Bounding an observable with 2-RDM conditions: one C–N π bond and two N–H σ bonds of the methaniminium ion with the three bonds at N each 8° out of plane

The methaniminium ion (CH₄N⁺, SMILES C=[NH2+]), with the three bonds at N each 8° out of plane. Bond lengths in Å: C–N 1.26; N–H5, N–H6 1.02. We keep 6 electrons in 6 localized RHF/def2-SVP orbitals, and freeze the other 10. Filled in the mean field: 1 = σ(N–H5), 2 = σ(N–H6), 3 = π(C–N). Empty: 4 = π*(C–N), 5 = σ*(N–H5), 6 = σ*(N–H6).

H = Σ h_pq E_pq + ½ Σ (pq|rs)(E_pq E_rs − δ_qr E_ps), where E_pq = a_p†a_q + b_p†b_q, and a and b annihilate up and down electrons. Our bounds are for this finite model, defined by these rounded integrals, with h_pq = h_qp, (pq|rs) = (qp|rs) = (rs|pq) and all others zero. Repulsion integrals under 12 were replaced by their mean field. All energies are in millihartree.
h11 = −3827, h22 = −3827, h33 = −3286, h44 = −2461, h55 = −2646, h66 = −2646, h12 = −164, h13 = 36, h14 = 65, h15 = −500, h16 = −50, h23 = 36, h24 = 65, h25 = −50, h26 = −500, h34 = 573, h45 = −23, h46 = −23, h56 = −9
(11|11) = 781, (11|22) = 497, (11|33) = 500, (11|44) = 395, (11|55) = 676, (11|66) = 448, (22|22) = 781, (22|33) = 500, (22|44) = 395, (22|55) = 448, (22|66) = 676, (33|33) = 557, (33|44) = 482, (33|55) = 445, (33|66) = 445, (44|44) = 545, (44|55) = 355, (44|66) = 355, (55|55) = 665, (55|66) = 406, (66|66) = 665
(12|12) = 24, (13|13) = 34, (14|14) = 19, (15|15) = 163, (16|16) = 20, (23|23) = 34, (24|24) = 19, (25|25) = 20, (26|26) = 163, (34|34) = 131, (35|35) = 17, (36|36) = 17, (56|56) = 16
(11|12) = 23, (11|13) = −14, (11|14) = −22, (11|15) = 62, (11|24) = −15, (11|25) = 25, (11|26) = 124, (11|34) = −132, (22|12) = 23, (22|14) = −15, (22|15) = 124, (22|16) = 25, (22|23) = −14, (22|24) = −22, (22|26) = 62, (22|34) = −132, (33|15) = 114, (33|26) = 114, (33|34) = −86, (33|56) = −19, (44|15) = 82, (44|26) = 82, (44|34) = 33, (44|56) = −15, (55|12) = 12, (55|14) = −17, (55|24) = −12, (55|25) = 21, (55|26) = 109, (55|34) = −112, (66|12) = 12, (66|14) = −12, (66|15) = 109, (66|16) = 21, (66|24) = −17, (66|34) = −112
(12|16) = 18, (12|25) = 18, (12|34) = −12, (12|56) = 15, (13|14) = −22, (13|23) = 13, (13|34) = 13, (13|35) = 19, (13|45) = −15, (14|35) = −13, (14|45) = 12, (15|26) = 56, (15|34) = −50, (16|25) = 14, (16|56) = 16, (23|24) = −22, (23|34) = 13, (23|36) = 19, (23|46) = −15, (24|36) = −13, (24|46) = 12, (25|56) = 16, (26|34) = −50, (35|45) = −12, (36|46) = −12

We want two-sided bounds on A = E41, the one-electron density matrix element between σ(N–H5) and π*(C–N), in the lowest singlet. Which conditions matter for it? The variational 2-RDM (two-electron reduced density matrix) lower bound, or bootstrap, is a semidefinite program. Its unknowns are the one- and two-body moments (expectation values), and it minimizes ⟨H⟩ under conditions that the true state meets. The moments that it finds, the minimizer, need not be those of any state. They can be taken real, and averaged over spin rotations. We start with the sum rules ⟨N⟩ = 6, ⟨E_pq N⟩ = 6⟨E_pq⟩ and ⟨S²⟩ = 0, and with ⟨O†O⟩ ≥ 0 for every O that removes two electrons (the P condition), adds two (Q) or moves one (G). To bound A, we minimize ⟨A⟩ or ⟨−A⟩ instead, with the ceiling ⟨H⟩ ≤ −14016.84, which is just above the energy of multireference CISD (up to two electrons moved from 222000 or 220200). We build several such CI states with the help of the exact eigenvector, and pick one with a small error. At each step we try further conditions, going on to larger ones, up to a limit, if none gains much. We shortlist them by their results, and from that list keep the cheapest that narrows the range at least three quarters as much as the best. Tables also give the gain in the energy bound.

For orbital 1, say, α1 = a1†a1, β1 = b1†b1, α1′ = 1 − α1, n1 = E11, m1 = 2 − n1, S1 is its spin, and z1, s1 and d1 project on zero, single and double occupation. A configuration lists the number of electrons in each orbital. We compare with a trial state, here the lowest singlet eigenvector, at −14017.376. Its main configurations, with their weights rounded down, are 222000 95.5%, 220200 2.1%, 022020 0.67%, 202002 0.67%, 121110 0.23%, 211101 0.23%. Numbers are computed in floating point unless they are called proved. Proved bounds are rounded outwards. Unproved energies and gains can be off by 1 in their last digit, as we round them so that they add up. Working uses the printed numbers, an expectation value given without working uses the unrounded moments, and a 0 may be a small number rounded.

The trial state has ⟨A⟩ = −0.0024. Adding λA to H, made Hermitian, would change its energy by λ⟨A⟩ − ½χλ² to second order, with χ = 1.44 per hartree. So actual states with a small extra energy g can shift ⟨A⟩ by about √(2χg). P, Q and G bound the energy by −14020.877, which is g = 4.037 below the ceiling, and that suggests a range of ±0.1078. Diagonalizing H + λA for all λ shows that actual singlet states within that g shift it by −0.1080 and +0.1076 at most.

Step 1. The range is −0.1114 to 0.1053, a width of 0.2167. We always look at the end that is further from the trial state's value. Here that is the lower end, the minimizer of ⟨A⟩. We show a few of the moments, rounded, in units of 10⁻⁴. We mostly pick ones that differ a lot from the trial state's, or that A or a test below depends on.
moment | meaning | trial state | minimizer
d6 | σ*(N–H6) doubly occupied | 72 | 86
m1 | holes in σ(N–H5) | 185 | 265
z3 | π(C–N) empty | 226 | 254
S1·S4 | spin correlation of σ(N–H5) and π*(C–N) | 6 | −40
E41 | an electron from σ(N–H5) to π*(C–N) | −24 | −1114
E62² | a pair from σ(N–H6) to σ*(N–H6) | −1663 | −1792
E41E34 | electrons from σ(N–H5) to π*(C–N) and from π*(C–N) to π(C–N) | 3 | −91
Against the trial state, the minimizer changes the terms of H that move no electrons by +8.67. Among the others, it saves most on moving a pair from σ(N–H6) to σ*(N–H6) (−2.10), then a pair from σ(N–H5) to σ*(N–H5) (−1.91), then a pair from π(C–N) to π*(C–N) (−1.35).
With K = n4 + n5 + n6 electrons excited, ⟨K(K − 1)⟩/⟨K⟩ would be 1 for double excitations alone. It is 1.03 in the trial state and 1.25 in the minimizer, whose excitations come in larger bunches.

In the first two steps we search separately for broken equations ⟨[H, E_pq]⟩ = 0, and may reserve a numbered test for one of them, even if other kinds of test promise more. To find the other numbered tests, we scan thousands of simple inequalities at the minimizer, and pick a few that it breaks, favouring short ones with a large estimated gain.

(1) An eigenstate's energy doesn't change to first order when σ(N–H5) is rotated into π*(C–N), so ⟨[H, E41]⟩ = 0. We write out the commutator's largest terms, with the moments as plain numbers, and add the others last.
⟨[H, E41]⟩ = ⟨686 E41 − 13 E43² + 187 E41E43 + 131 E42 + 97 E13E43 + 187 E41E34 − 163 E51E54 + …⟩ = 686(−0.1114) − 13(−0.305) + 187(0.017) + 131(0.0167) + 97(−0.0183) + 187(−0.0091) − 163(0.0104) + 0.91 ≈ −71.35, which is impossible.

Erdahl's T2 condition is ⟨O†O + OO†⟩ ≥ 0 for any sum O of products of a creator followed by two annihilators. The three-body terms cancel.
(2) This tests the amplitude for moving two electrons from σ(N–H6) and π*(C–N) to π(C–N) and σ*(N–H6) with the T2 operators u = b3†a3a4, v = b3†a2a6 and w = b2†a3a6, writing (u,v) for ⟨u†v + vu†⟩.
(u,u) = ⟨α3β3′α4 + α3′β3α4′⟩ = ⟨½ m3 − z3 + ⅔ S3·S4⟩ = ½(548) − 254 + ⅔(−31) ≈ −0.7, which is already impossible
(v,v) = ⟨α2β3′α6 + α2′β3α6′⟩ = ⟨½ m2 − ¼ m2m3 − ¼ m2n6 + ¼ m3n6 + ⅓ S2·S3 + ⅓ S2·S6 + ⅓ S3·S6⟩ = ½(201) − ¼(77) − ¼(370) + ¼(82) + ⅓(−8) + ⅓(−19) + ⅓(9) = 3.25
(w,w) = ⟨β2′α3α6 + β2α3′α6′⟩ = ⟨½ m3 − ¼ m2m3 + ¼ m2n6 − ¼ m3n6 + ⅓ S2·S3 + ⅓ S2·S6 + ⅓ S3·S6⟩ = ½(548) − ¼(77) + ¼(370) − ¼(82) + ⅓(−8) + ⅓(−19) + ⅓(9) ≈ 321
(u,v) = ⟨a2†a6†a4a3⟩ = ⟨⅙ E23E64 − ⅙ E63E24⟩ = ⅙(13) − ⅙(12) ≈ 0.2
(u,w) = ⟨−a6†b3†b2a4⟩ = ⟨−⅓ E32E64 − ⅙ E62E34⟩ = −⅓(259) − ⅙(−232) ≈ −48
(v,w) = ⟨−a3†b3†b2a2⟩ = ⟨−½ E32²⟩ = −½(62) = −31
For O = 5u + 2v + w, (O,O) = 25(−0.7) + 4(3.25) + 321 + 20(0.2) + 10(−48) + 4(−31) = −283.5, which is impossible. The trial state gives 172.

(3) The spin of σ*(N–H6) can't pair fully with σ(N–H6) and π*(C–N) at once. They have spin j ≤ 1, and its product with a spin ½ is at least −(j + 1)/2. So S6·(S2 + S4) ≥ −s6.
⟨s6 + S2·S6 + S4·S6⟩ = 28 + (−19) + (−13) = −4, which is impossible. The trial state gives 7.7.

T1 is like T2, but for products of three annihilators. Braces limit O to some orbitals. Three sets in braces give the orbitals for each of O's three factors. Doublet or quartet limits O to that spin. We can ask that a few orbitals have a positive reduced density matrix, with only the electron numbers and spins that the other orbitals can complete. Its higher moments are new unknowns, shared with any other condition on those orbitals. The Brillouin conditions are ⟨[H, E_pq]⟩ = 0, which holds in any eigenstate.
A condition's cost is its number of Lagrange multipliers: one for an equation or inequality, and r(r + 1)/2 for each spin block with r rows, which makes 2034 for P, Q and G.
To search for good orbitals for a type of condition, we estimate the gains of many choices for the end that we look at, solve with up to three of the most promising, and list the best for that end. Other candidates may just take the orbitals of a numbered test. In all we solve with 17 conditions, and list 9.
condition | cost | energy gain | least ⟨A⟩ | greatest ⟨A⟩ | width
(1) alone | 1 | 0.000 | −0.0388 | 0.0318 | 0.0706
Brillouin conditions | 15 | 0.000 | −0.0227 | 0.0166 | 0.0393
(3) for every choice of orbitals | 60 | 0.018 | −0.1112 | 0.1051 | 0.2163
density matrix of {1,4,5} | 105 | 0.224 | −0.1084 | 0.1021 | 0.2105
density matrix of {2,4,6} | 105 | 0.224 | −0.1091 | 0.1030 | 0.2121
T2 on {3,4,5}†{5}{1,4,5} | 141 | 0.323 | −0.1078 | 0.1022 | 0.2100
T2 on {2,3}†{2,3}{4,6} | 172 | 0.468 | −0.1059 | 0.1003 | 0.2062
quartet T2 on {1,3,4,5} | 300 | 0.879 | −0.0983 | 0.0929 | 0.1912
T1 on {4,6}{2,3,4}{2,3,5,6} | 480 | 0.870 | −0.0988 | 0.0933 | 0.1921
The Brillouin conditions close 0% of the energy gap, but 82% of the range. We keep (1) alone.

Step 2. We look at the lower end, the minimizer of ⟨A⟩.
moment | meaning | trial state | minimizer
d6 | σ*(N–H6) doubly occupied | 72 | 88
m1n4 | holes in σ(N–H5) times electrons in π*(C–N) | 38 | 143
E41 | an electron from σ(N–H5) to π*(C–N) | −24 | −388
E62² | a pair from σ(N–H6) to σ*(N–H6) | −1663 | −1796
E41E43 | electrons from σ(N–H5) to π*(C–N) and from π(C–N) to π*(C–N) | −27 | 667
⟨K(K − 1)⟩/⟨K⟩ is 1.36, against 1.03 in the trial state.

(4) An eigenstate's energy doesn't change to first order when π(C–N) is rotated into σ(N–H5), so ⟨[H, E13]⟩ = 0.
⟨[H, E13]⟩ = ⟨−112 E41E43 − 313 E31 − 87 E31n4 − 22 m3 − 112 E41E34 + 63 E41E51 + 50 E41E62 + …⟩ = −112(0.0667) − 313(0.0083) − 87(0.0192) − 22(0.0577) − 112(−0.0112) + 63(0.0157) + 50(−0.0148) + 1.97 ≈ −9.53, which is impossible.

(5) This tests the amplitude for moving two electrons from σ(N–H6) and π*(C–N) to π(C–N) and σ*(N–H6) with the T2 operators u = b6†a2a6, v = b4†a3a6 and w = b6†a3a4.
(u,u) = ⟨α2α6β6′ + α2′α6′β6⟩ = ⟨½ n6 − d6 + ⅔ S2·S6⟩ = ½(203) − 88 + ⅔(−18) = 1.5
(v,v) = ⟨α3β4′α6 + α3′β4α6′⟩ = ⟨½ n6 + ¼ m3n4 − ¼ m3n6 − ¼ n4n6 + ⅓ S3·S4 + ⅓ S3·S6 + ⅓ S4·S6⟩ = ½(203) + ¼(1096) − ¼(81) − ¼(83) + ⅓(−25) + ⅓(5) + ⅓(−12) ≈ 324
(w,w) = ⟨α3α4β6′ + α3′α4′β6⟩ = ⟨½ n4 − ¼ m3n4 + ¼ m3n6 − ¼ n4n6 + ⅓ S3·S4 + ⅓ S3·S6 + ⅓ S4·S6⟩ = ½(612) − ¼(1096) + ¼(81) − ¼(83) + ⅓(−25) + ⅓(5) + ⅓(−12) ≈ 20.8
(u,v) = ⟨−a3†b6†b4a2⟩ = ⟨−⅓ E32E64 − ⅙ E62E34⟩ = −⅓(275) − ⅙(−233) ≈ −53
(u,w) = ⟨a2†a6†a4a3⟩ = ⟨⅙ E23E64 − ⅙ E63E24⟩ = ⅙(10) − ⅙(14) ≈ −0.7
(v,w) = ⟨−a6†b6†b4a4⟩ = ⟨−½ E64²⟩ = −½(36) = −18
For O = 6u + v + w, (O,O) = 36(1.5) + 324 + 20.8 + 12(−53) + 12(−0.7) + 2(−18) ≈ −282, which is impossible. The trial state gives 103.

We solve with 12 conditions, and list 8.
condition | cost | energy gain | least ⟨A⟩ | greatest ⟨A⟩ | width
(5) alone | 1 | 0.240 | −0.0379 | 0.0310 | 0.0689
(4) alone | 1 | 0.000 | −0.0342 | 0.0276 | 0.0618
(5) with any coefficients | 6 | 0.337 | −0.0379 | 0.0310 | 0.0689
Brillouin conditions | 15 | 0.000 | −0.0227 | 0.0166 | 0.0393
density matrix of {1,3,5} | 105 | 0.183 | −0.0368 | 0.0310 | 0.0678
density matrices of {1,3,5} and {1,4,5} | 210 | 0.267 | −0.0358 | 0.0300 | 0.0658
quartet T2 on {1,3,4,5} | 300 | 0.879 | −0.0330 | 0.0277 | 0.0607
T1 on {1,5}{1,3,5}{2,3,4,5} | 328 | 0.779 | −0.0335 | 0.0282 | 0.0617
We keep the Brillouin conditions.

Step 3. We look at the lower end, the minimizer of ⟨A⟩.
moment | meaning | trial state | minimizer
d5 | σ*(N–H5) doubly occupied | 72 | 99
m3n5 | holes in π(C–N) times electrons in σ*(N–H5) | 38 | 202
n4n5 | electrons in π*(C–N) times electrons in σ*(N–H5) | 34 | 197
E41 | an electron from σ(N–H5) to π*(C–N) | −24 | −227
E51² | a pair from σ(N–H5) to σ*(N–H5) | −1663 | −1832
⟨K(K − 1)⟩/⟨K⟩ is 1.56, against 1.03 in the trial state.

(6) An odd number of electrons in σ(N–H5), π*(C–N) and σ*(N–H5) leaves a net spin. With Y = m1 + n4 − n5 − 1 and T = S1 + S4 + S5, Y + 2Tz is odd, so its square is at least 1, and averaging over rotations gives 3Y² + 4T² ≥ 3.
⟨Y²⟩ = ⟨1 − m1 − n4 + 3 n5 + 2 z1 + 2 d4 + 2 d5 + 2 m1n4 − 2 m1n5 − 2 n4n5⟩ = 10000 − 234 − 579 + 3(232) + 2(99) + 2(255) + 2(99) + 2(178) − 2(426) − 2(197) = 9899
⟨T²⟩ = ⟨¾ s1 + ¾ s4 + ¾ s5 + 2 S1·S4 + 2 S1·S5 + 2 S4·S5⟩ = ¾(36) + ¾(70) + ¾(33) + 2(9) + 2(−20) + 2(−21) ≈ 40
⟨3Y² + 4T² − 3⟩ = 3(9899) + 4(40) − 30000 = −143, which is impossible. The trial state gives 88.

(7) The spin of π(C–N) can couple to σ*(N–H5) only while that holds one electron, and S3·S5 is −¾ in a singlet and ¼ in a triplet. So S3·S5 ≤ ¼ s5.
⟨¼ s5 − S3·S5⟩ = ¼(33) − 15 = −6.75, which is impossible. The trial state gives 4.4.

A triangle inequality says that the probabilities of an occupation pattern on three spin orbitals and of its opposite have a nonnegative sum.
We solve with 13 conditions, and list 8.
condition | cost | energy gain | least ⟨A⟩ | greatest ⟨A⟩ | width
(7) alone | 1 | 0.003 | −0.0226 | 0.0165 | 0.0391
(6) for every choice of orbitals | 60 | 0.014 | −0.0226 | 0.0166 | 0.0392
density matrix of {1,4,5} | 105 | 0.228 | −0.0212 | 0.0156 | 0.0368
doublet T2 on {3,4}†{1,5}{1,3,4,5} | 300 | 0.436 | −0.0202 | 0.0156 | 0.0358
density matrices of {1,3,4}, {1,3,5}, {1,4,5} and {3,4,5} | 420 | 0.348 | −0.0194 | 0.0138 | 0.0332
all triangle inequalities | 440 | 0.023 | −0.0226 | 0.0166 | 0.0392
T1 on {1,2,3,4,5} | 875 | 1.240 | −0.0160 | 0.0108 | 0.0268
T2 on {1,3,5}†{1,3,4}{3,4,5} | 1074 | 0.812 | −0.0190 | 0.0135 | 0.0325
We keep T1 on {1,2,3,4,5}.

Step 4. We look at the lower end, the minimizer of ⟨A⟩.
moment | meaning | trial state | minimizer
d6 | σ*(N–H6) doubly occupied | 72 | 87
z2 | σ(N–H6) empty | 72 | 87
m2n4 | holes in σ(N–H6) times electrons in π*(C–N) | 38 | 102
E41 | an electron from σ(N–H5) to π*(C–N) | −24 | −160
E62² | a pair from σ(N–H6) to σ*(N–H6) | −1663 | −1756
⟨K(K − 1)⟩/⟨K⟩ is 1.29, against 1.03 in the trial state.

(8) The spin of π*(C–N) can couple to σ(N–H6) only while that holds one electron. So S2·S4 ≤ ¼ s2.
⟨¼ s2 − S2·S4⟩ = ¼(29) − 10 = −2.75, which is impossible. The trial state gives 4.7.

(9) This tests the amplitude for moving two electrons from σ(N–H6) and π*(C–N) to π(C–N) and σ*(N–H6) with the T2 operators u = b6†a2a6, v = b4†a3a6 and w = b5†a1a6.
(u,u) = ⟨α2α6β6′ + α2′α6′β6⟩ = ⟨½ n6 − d6 + ⅔ S2·S6⟩ = 2
(v,v) = ⟨α3β4′α6 + α3′β4α6′⟩ = ⟨½ n6 + ¼ m3n4 − ¼ m3n6 − ¼ n4n6 + ⅓ S3·S4 + ⅓ S3·S6 + ⅓ S4·S6⟩ = 302
(w,w) = ⟨α1β5′α6 + α1′β5α6′⟩ = ⟨½ n6 + ¼ m1n5 − ¼ m1n6 − ¼ n5n6 + ⅓ S1·S5 + ⅓ S1·S6 + ⅓ S5·S6⟩ = 156
(u,v) = ⟨−a3†b6†b4a2⟩ = ⟨−⅓ E32E64 − ⅙ E62E34⟩ = −51
(u,w) = ⟨−a1†b6†b5a2⟩ = ⟨−⅓ E12E65 − ⅙ E62E15⟩ = 31
(v,w) = ⟨−a3†b5†b4a1⟩ = ⟨−⅓ E31E54 − ⅙ E51E34⟩ = −42
For O = 8u + v − w, (O,O) = 64(2) + 302 + 156 + 16(−51) − 16(31) − 2(−42) = −642, which is impossible. The trial state gives 72.

T2′ extends T2 by letting each of its two squares add its own single annihilators, on any of the same orbitals, to O. The stability condition is ⟨[O†, [H, O]]⟩ ≥ 0 for every combination O of the E_pq, which keeps N and S and so can't lower the energy.
We solve with 18 conditions, and list 10. From a long list like this one we also drop some at random, but never the best of all for that end.
condition | cost | energy gain | least ⟨A⟩ | greatest ⟨A⟩ | width
(8) alone | 1 | 0.000 | −0.0160 | 0.0108 | 0.0268
(9) alone | 1 | 0.415 | −0.0151 | 0.0097 | 0.0248
(9) with any coefficients | 6 | 0.420 | −0.0150 | 0.0096 | 0.0246
density matrices of {1,2,6}, {1,3,6} and {2,4,6} | 315 | 0.186 | −0.0154 | 0.0102 | 0.0256
stability condition | 666 | 0.000 | −0.0160 | 0.0108 | 0.0268
T1 on {1,2,3,4,6} | 875 | 0.742 | −0.0139 | 0.0088 | 0.0227
T2 on {2,3,4,6}†{2,6}{2,3,4,6} | 1386 | 0.687 | −0.0142 | 0.0090 | 0.0232
density matrices of {1,2,5,6} and {2,3,4,6} | 1720 | 1.560 | −0.0111 | 0.0062 | 0.0173
all of T1 | 2695 | 1.571 | −0.0107 | 0.0058 | 0.0165
T2′ on {1,2,3,4,6}†{2,3,6}{3,4,6} | 3705 | 0.748 | −0.0138 | 0.0087 | 0.0225
We keep the density matrices of {1,2,5,6} and {2,3,4,6}.

Step 5. We look at the lower end, the minimizer of ⟨A⟩.
moment | meaning | trial state | minimizer
m3 | holes in π(C–N) | 520 | 543
n4 | electrons in π*(C–N) | 520 | 546
E41 | an electron from σ(N–H5) to π*(C–N) | −24 | −111
E43² | a pair from π(C–N) to π*(C–N) | −2946 | −2993
E51² | a pair from σ(N–H5) to σ*(N–H5) | −1663 | −1694

We solve with 14 conditions, and list 8.
condition | cost | energy gain | least ⟨A⟩ | greatest ⟨A⟩ | width
T2′ on {1,2,3} | 606 | 0.000 | −0.0111 | 0.0062 | 0.0173
density matrix of {1,3,4,5} | 860 | 0.150 | −0.0107 | 0.0059 | 0.0166
T2′ on {1,3,4,5,6}†{3,4}{4,5,6} | 2470 | 0.010 | −0.0111 | 0.0062 | 0.0173
all of T1 | 2695 | 0.147 | −0.0102 | 0.0053 | 0.0155
doublet T2 on {1,4,5,6}†{1,2,3,4}{3,4,5,6} | 6328 | 0.135 | −0.0106 | 0.0058 | 0.0164
T2′ on {1,2,3,4}†{1,2,3}{3,4,5,6} | 6450 | 0.124 | −0.0106 | 0.0057 | 0.0163
T2′ on {1,2,3,4,5} | 10455 | 0.113 | −0.0104 | 0.0055 | 0.0159
T2′ on {1,2,3,4,5,6}†{1,2,3}{3,4,5,6} | 13536 | 0.284 | −0.0099 | 0.0051 | 0.0150
We keep all of T1.

In one more step we solve with 8 conditions, but the one that we would keep narrows the range by under 1%. We stop without it.

For comparison, we add whole conditions to P, Q and G in place of ours.
condition | cost | energy gap | width | width with the Brillouin conditions too
all of T1 | 2695 | 0.690 | 0.1190 | 0.0165
all of T2′ | 30201 | 0.096 | 0.0854 | 0.0109

For the conditions that we kept, the Lagrange multipliers write A and −A as constants plus terms with nonnegative expectation values (sum-of-squares certificates, too long to print). Rounding them and the trial state, checking in exact arithmetic and rounding the result outwards proves −0.0103 ≤ ⟨A⟩ ≤ 0.0054.